BeHe₃⁹⁺ as an irregular planar cluster: a two-sided bound from Temple's inequality, with the next level bounded by Sturmians

An electron moves around these fixed nuclei, with positions (x, y, z) in bohr:
  1: charge 4 at (0.02, −0.05, 0)
  2: charge 2 at (0.2, 0.12, 0)
  3: charge 2 at (−0.08, 0.23, 0)
  4: charge 2 at (−0.26, 0.06, 0)
E is the ground-state energy. In atomic units, without the constant repulsion between the nuclei, H = −∇²/2 + V, where V is the sum over the nuclei of −(charge)/(distance from the nucleus). Write Δ for ∇².
A variational calculation with many Gaussians gives E ≈ −27.764 (computed). It guides the search, but the proof does not rely on it. The task is to bound E from both sides, without a basis set. Proved bounds are rounded outwards at each step, and the window comes from the printed bounds.

Let E₁ be the next level among states that are even in z, as the lowest one is. On these states (H − E)(H − E₁) ≥ 0, as no level lies between. For a trial state with mean ⟨H⟩ < E₁ and variance σ² = ⟨H²⟩ − ⟨H⟩², that gives
  ⟨H⟩ − σ²/(E₁ − ⟨H⟩) ≤ E ≤ ⟨H⟩ (Temple's inequality).
E₁ may be replaced by a proved lower bound that is still above ⟨H⟩, but not by a variational estimate, which is too high. So first bound E₁ from below.

Let T = (k² − ∇²)/2. By the Birman–Schwinger principle, H has as many levels below −k²/2 as −kT⁻¹V has eigenvalues above k. For one nucleus of charge Z, that operator's eigenvalues are Z/n, and its eigenfunctions are the Sturmians of shell n, which are hydrogen-like orbitals that all have the exponent k. Keep the shells n ≤ N on each nucleus, and raise its other eigenvalues to Z/(N + 1). In the inner product ⟨f|T|g⟩, that gives
  −kT⁻¹V ≤ C + F,
where the number C is the sum of Z/(N + 1) over the nuclei, and F is the sum of Z(1/n − 1/(N + 1)) times the projection on each shell that is kept. F has finite rank, so its eigenvalues are those of a small matrix of the Sturmians' overlaps. These are polynomials times exponentials, such as (1 + kR) exp(−kR) for two 1s Sturmians a distance R apart. If C plus F's second largest eigenvalue on these states is at most k, then E₁ ≥ −k²/2. Here are the smallest such k, rounded up, as shells are added:
  N | size of the matrix | C | k | F's two largest eigenvalues | −k²/2, rounded down
  1 | 4 | 5.000 | 5.86 | 3.183, 0.856 | −17.2
  2 | 16 | 3.333 | 5.25 | 4.920, 1.911 | −13.8
One more step, not shown, raises the bound by less than 5% of its distance from the computed E, so it is not kept. At k = 5.25, the condition was verified in interval arithmetic, which proves E₁ ≥ −13.8.

Terms that are alike share a coefficient, and are written as sums:
  Σ is over all the nuclei
  Σ_A is over nucleus 1
  Σ_C is over nucleus 3
  Σ_K is over the pair (1, 2), 0.25 apart
  Σ_L is over the pair (3, 4), 0.25 apart
  Σ_M is over the pair (1, 3), 0.30 apart
  Σ_N is over the pair (1, 4), 0.30 apart
  Σ_O is over the pair (2, 3), 0.30 apart
  Σ_T is over the triple (1, 2, 3)
  Σ_U is over the triple (1, 3, 4)
Inside a sum, a, b and d are the electron's distances from the first, second and third nucleus. So |∇a| = 1 and Δa = 2/a, and c = ∇a·∇b is the cosine of the angle between the directions to the two nuclei. Also r² = x² + y² + z².

Now take ψ = P, with P a combination of Slater-like functions, so that Hψ = VP − ΔP/2. The variance is the mean square of Hψ/ψ − ⟨H⟩, the deviation of the local energy. The tables of regions show where that is large, but do not steer the search. Each round scans a fixed list of functions, with exponents and constants sized from the variational calculation, skipping any that are nearly combinations of those in use. Of the candidates that do not raise ⟨H⟩ too far, it keeps the one that gives the least σ². The others shown are sampled afterwards, favouring a low σ² or ⟨H⟩ but leaving out near-ties with the one kept. These rounds are only computed, and the last state is then treated rigorously.

Using the computed E, draw an exponent at random near 0.9√(−2E), and round it. Start with equal orbitals on all the nuclei, P = Σ(exp(−6.4a)).
Then ⟨H⟩ ≈ −26.5 and σ² ≈ 140. Temple's correction is about 140/13 ≈ 11.

Round 1. The variance comes from these regions:
  region | probability | share of σ² | mean deviation there
  within 0.1 of nucleus 1 | 4% | 4% | −10
  within 0.1 of nucleus 2 | 3% | 27% | 20
  within 0.1 of nucleus 3 | 4% | 22% | 15
  within 0.1 of nucleus 4 | 3% | 29% | 21
  in between | 83% | 18% | −2
  over 0.5 from every nucleus | 3% | under 0.5% | 1.7
Some of the candidates have these Laplacians:
  f = Σ_M(exp(−6.4a)/(1 + b)), Δf = Σ_M((−12.8/(a(1 + b)) + 40.96/(1 + b) − 2/(b(1 + b)²) + 12.8c/(1 + b)² + 2/(1 + b)³) exp(−6.4a)).
  f = Σ_L(exp(−6.4b)/(0.2 + a)), Δf = Σ_L((−12.8/(b(0.2 + a)) + 40.96/(0.2 + a) − 2/(a(0.2 + a)²) + 12.8c/(0.2 + a)² + 2/(0.2 + a)³) exp(−6.4b)).
  f = Σ_O((a² − b²) exp(−10a)), Δf = Σ_O((−60a + 20b²/a + 100a² − 100b² + 40bc) exp(−10a)).
  f = Σ_K(exp(−1.28a − 5.12b)), Δf = Σ_K((−2.56/a − 10.24/b + 1.6384(17 + 8c)) exp(−1.28a − 5.12b)).
  f = Σ_M(exp(−3.2a − 3.2b)), Δf = Σ_M((−6.4/a − 6.4/b + 20.48(1 + c)) exp(−3.2a − 3.2b)).
  f = Σ_N(exp(−6.4b)/(0.2 + a)), Δf = Σ_N((−12.8/(b(0.2 + a)) + 40.96/(0.2 + a) − 2/(a(0.2 + a)²) + 12.8c/(0.2 + a)² + 2/(0.2 + a)³) exp(−6.4b)).
With the coefficients that minimize σ² for each of the 90 candidates, the results include:
  function | its coefficient | ⟨H⟩ | σ²
  Σ_M(exp(−6.4a)/(1 + b)) | 2.6 | −27.52 | 65.9
  Σ_L(exp(−6.4b)/(0.2 + a)) | −0.24 | −26.71 | 113
  Σ_O((a² − b²) exp(−10a)) | 4.6 | −26.68 | 102
  Σ_K(exp(−1.28a − 5.12b)) | no gain (meaning under about 1%)
  Σ_M(exp(−3.2a − 3.2b)) | 7.2 | −27.18 | 39.3
  Σ_N(exp(−6.4b)/(0.2 + a)) | −0.13 | −26.54 | 135
Keep Σ_M(exp(−3.2a − 3.2b)). Rounded, P = Σ(exp(−6.4a)) + 7 Σ_M(exp(−3.2a − 3.2b)).
Then ⟨H⟩ ≈ −27.2 and σ² ≈ 39. Temple's correction is about 39/13 ≈ 3.0.

Round 2. The variance comes from these regions:
  region | probability | share of σ² | mean deviation there
  within 0.1 of nucleus 1 | 5% | 11% | −8
  within 0.1 of nucleus 2 | 2% | 2% | −3
  within 0.1 of nucleus 3 | 5% | 68% | 17
  within 0.1 of nucleus 4 | 2% | 1% | −1.1
  in between | 83% | 18% | −0.5
  over 0.5 from every nucleus | 3% | under 0.5% | 2.2
Some of the candidates have these Laplacians:
  f = Σ_O(exp(−6.4b)/(0.2 + a)), Δf = Σ_O((−12.8/(b(0.2 + a)) + 40.96/(0.2 + a) − 2/(a(0.2 + a)²) + 12.8c/(0.2 + a)² + 2/(0.2 + a)³) exp(−6.4b)).
  f = Σ_K(exp(−10a − 10b)), Δf = Σ_K((−20/a − 20/b + 200 + 200c) exp(−10a − 10b)).
  f = Σ_L(exp(−5.12a − 1.28b)), Δf = Σ_L((−10.24/a − 2.56/b + 1.6384(17 + 8c)) exp(−5.12a − 1.28b)).
  f = Σ_C(a exp(−20a)), Δf = Σ_C((2/a − 80 + 400a) exp(−20a)).
  f = Σ_M(exp(−6.4b)/(1 + a)), Δf = Σ_M((−12.8/(b(1 + a)) + 40.96/(1 + a) − 2/(a(1 + a)²) + 12.8c/(1 + a)² + 2/(1 + a)³) exp(−6.4b)).
With the coefficients that minimize σ² for each of the 89 candidates, the results include:
  function | its coefficient | ⟨H⟩ | σ²
  Σ_O(exp(−6.4b)/(0.2 + a)) | −0.72 | −27.51 | 11.3
  Σ_K(exp(−10a − 10b)) | 2.6 | −27.22 | 37.3
  Σ_L(exp(−5.12a − 1.28b)) | −2.8 | −27.64 | 11.4
  Σ_C(a exp(−20a)) | 4.5 | −27.14 | 36.8
  Σ_M(exp(−6.4b)/(1 + a)) | −2.4 | −27.60 | 8.21
Keep Σ_M(exp(−6.4b)/(1 + a)). Rounded, P = Σ(exp(−6.4a)) + 9 Σ_M(exp(−3.2a − 3.2b)) − 2.4 Σ_M(exp(−6.4b)/(1 + a)).
Then ⟨H⟩ ≈ −27.59 and σ² ≈ 8.3. Temple's correction is about 8.3/14 ≈ 0.59.

Round 3. The variance comes from these regions:
  region | probability | share of σ² | mean deviation there
  within 0.1 of nucleus 1 | 6% | 25% | −4
  within 0.1 of nucleus 2 | 2% | 6% | −1.8
  within 0.1 of nucleus 3 | 3% | 10% | 2.8
  within 0.1 of nucleus 4 | 2% | 6% | 0.1
  in between | 84% | 50% | 0.1
  over 0.5 from every nucleus | 3% | 3% | 3.0
Some of the candidates have these Laplacians:
  f = Σ_M(exp(−6.4a − 3.2b)), Δf = Σ_M((−12.8/a − 6.4/b + 10.24(5 + 4c)) exp(−6.4a − 3.2b)).
  f = Σ_A(exp(−6.4a)), Δf = Σ_A((40.96 − 12.8/a) exp(−6.4a)).
  f = Σ_K(b² exp(−6.4a)), Δf = Σ_K((6 − 12.8b²/a + 40.96b² − 25.6bc) exp(−6.4a)).
  f = Σ_M((a − b)² exp(−3.2a − 3.2b)), Δf = Σ_M((4(a − b)/a − 6.4(a − b)²/a − 4(a − b)/b − 6.4(a − b)²/b + 4(1 − c) + 20.48(1 + c)(a − b)²) exp(−3.2a − 3.2b)).
  f = Σ_K(exp(−6.4a − 3.2b)), Δf = Σ_K((−12.8/a − 6.4/b + 10.24(5 + 4c)) exp(−6.4a − 3.2b)).
With the coefficients that minimize σ² for each of the 88 candidates, the results include:
  function | its coefficient | ⟨H⟩ | σ²
  Σ_M(exp(−6.4a − 3.2b)) | 0.87 | −27.63 | 7.59
  Σ_A(exp(−6.4a)) | 0.96 | −27.68 | 4.93
  Σ_K(b² exp(−6.4a)) | no gain
  Σ_M((a − b)² exp(−3.2a − 3.2b)) | 11 | −27.67 | 4.75
  Σ_K(exp(−6.4a − 3.2b)) | 1.6 | −27.67 | 5.42
Keep Σ_M((a − b)² exp(−3.2a − 3.2b)). Rounded, P = Σ(exp(−6.4a)) + 10 Σ_M(exp(−3.2a − 3.2b)) − 3.5 Σ_M(exp(−6.4b)/(1 + a)) + 11 Σ_M((a − b)² exp(−3.2a − 3.2b)).
Then ⟨H⟩ ≈ −27.67 and σ² ≈ 4.8. Temple's correction is about 4.8/14 ≈ 0.34.

Round 4. The variance comes from these regions:
  region | probability | share of σ² | mean deviation there
  within 0.1 of nucleus 1 | 6% | 11% | 0.3
  within 0.1 of nucleus 2 | 2% | 12% | −2.6
  within 0.1 of nucleus 3 | 3% | 7% | 0.7
  within 0.1 of nucleus 4 | 2% | 11% | −1
  in between | 84% | 53% | −0.1
  over 0.5 from every nucleus | 3% | 6% | 3.2
Some of the candidates have these Laplacians:
  f = Σ_K(exp(−3.2a − 3.2b)), Δf = Σ_K((−6.4/a − 6.4/b + 20.48(1 + c)) exp(−3.2a − 3.2b)).
  f = Σ_K((a − b) exp(−6.4a)), Δf = Σ_K((2/a − 12.8(a − b)/a − 2/b + 12.8(c − 1) + 40.96(a − b)) exp(−6.4a)).
  f = Σ_O((a + b)² exp(−3.2a − 3.2b)), Δf = Σ_O((4(a + b)/a − 6.4(a + b)²/a + 4(a + b)/b − 6.4(a + b)²/b + 4(1 + c) − 25.6(1 + c)(a + b) + 20.48(1 + c)(a + b)²) exp(−3.2a − 3.2b)).
With the coefficients that minimize σ² for each of the 87 candidates, the results include:
  function | its coefficient | ⟨H⟩ | σ²
  Σ_U((a + b + d) exp(−2.2a − 2.2b − 2.2d)) | no gain
  Σ_K(exp(−3.2a − 3.2b)) | 1.6 | −27.68 | 3.47
  Σ_K((a − b) exp(−6.4a)) | 2.2 | −27.67 | 3.71
  Σ_O((a + b)² exp(−3.2a − 3.2b)) | −0.93 | −27.71 | 4.33
  Σ_T(abd exp(−2.2a − 2.2b − 2.2d)) | −7.9 | −27.71 | 4.16
Keep Σ_K(exp(−3.2a − 3.2b)). Rounded, P = Σ(exp(−6.4a)) + 12 Σ_M(exp(−3.2a − 3.2b)) − 3.7 Σ_M(exp(−6.4b)/(1 + a)) + 14 Σ_M((a − b)² exp(−3.2a − 3.2b)) + 2 Σ_K(exp(−3.2a − 3.2b)).
Then ⟨H⟩ ≈ −27.67 and σ² ≈ 3.5. Temple's correction is about 3.5/14 ≈ 0.25.

Round 5. The variance comes from these regions:
  region | probability | share of σ² | mean deviation there
  within 0.1 of nucleus 1 | 6% | 7% | −0.3
  within 0.1 of nucleus 2 | 3% | 9% | 0.5
  within 0.1 of nucleus 3 | 3% | 5% | 1.3
  within 0.1 of nucleus 4 | 2% | 15% | −5
  in between | 83% | 56% | within ±0.05
  over 0.5 from every nucleus | 3% | 8% | 3.1
Some of the candidates have these Laplacians:
  f = Σ_L(exp(−3.2a − 6.4b)), Δf = Σ_L((−6.4/a − 12.8/b + 10.24(5 + 4c)) exp(−3.2a − 6.4b)).
  f = Σ_O(exp(−3.2a − 6.4b)), Δf = Σ_O((−6.4/a − 12.8/b + 10.24(5 + 4c)) exp(−3.2a − 6.4b)).
  f = Σ_K((b² − a²) exp(−10b)), Δf = Σ_K((20a²/b − 60b − 100a² + 40ac + 100b²) exp(−10b)).
With the coefficients that minimize σ² for each of the 86 candidates, the results include:
  function | its coefficient | ⟨H⟩ | σ²
  Σ_L(exp(−3.2a − 6.4b)) | 1.6 | −27.696 | 2.72
  Σ_O(exp(−3.2a − 6.4b)) | no gain
  Σ_O((a + b)² exp(−3.2a − 3.2b)) | −1.2 | −27.724 | 3.04
  Σ_T(abd exp(−2.2a − 2.2b − 2.2d)) | −9.5 | −27.724 | 2.90
  Σ_U(exp(−2.2a − 2.2b − 2.2d)) | 7.8 | −27.703 | 1.84
  Σ_K((b² − a²) exp(−10b)) | 2.8 | −27.685 | 2.99
Keep Σ_U(exp(−2.2a − 2.2b − 2.2d)). Rounded, P = Σ(exp(−6.4a)) + 15 Σ_M(exp(−3.2a − 3.2b)) − 6 Σ_M(exp(−6.4b)/(1 + a)) + 39 Σ_M((a − b)² exp(−3.2a − 3.2b)) + 5.5 Σ_K(exp(−3.2a − 3.2b)) + 8 Σ_U(exp(−2.2a − 2.2b − 2.2d)).
Then ⟨H⟩ ≈ −27.70 and σ² ≈ 1.9. Temple's correction is about 1.9/14 ≈ 0.14.
One more round still finds a gain, but only five rounds were planned, so stop here.

For the last state kept, integration with interval arithmetic on boxes, with separate bounds at the nuclei and far away, gives −27.711 ≤ ⟨H⟩ ≤ −27.692 and σ² ≤ 1.89. Temple's correction is at most 1.89/13.8 ≤ 0.137, which proves −27.848 ≤ E ≤ −27.692, a window of 0.16.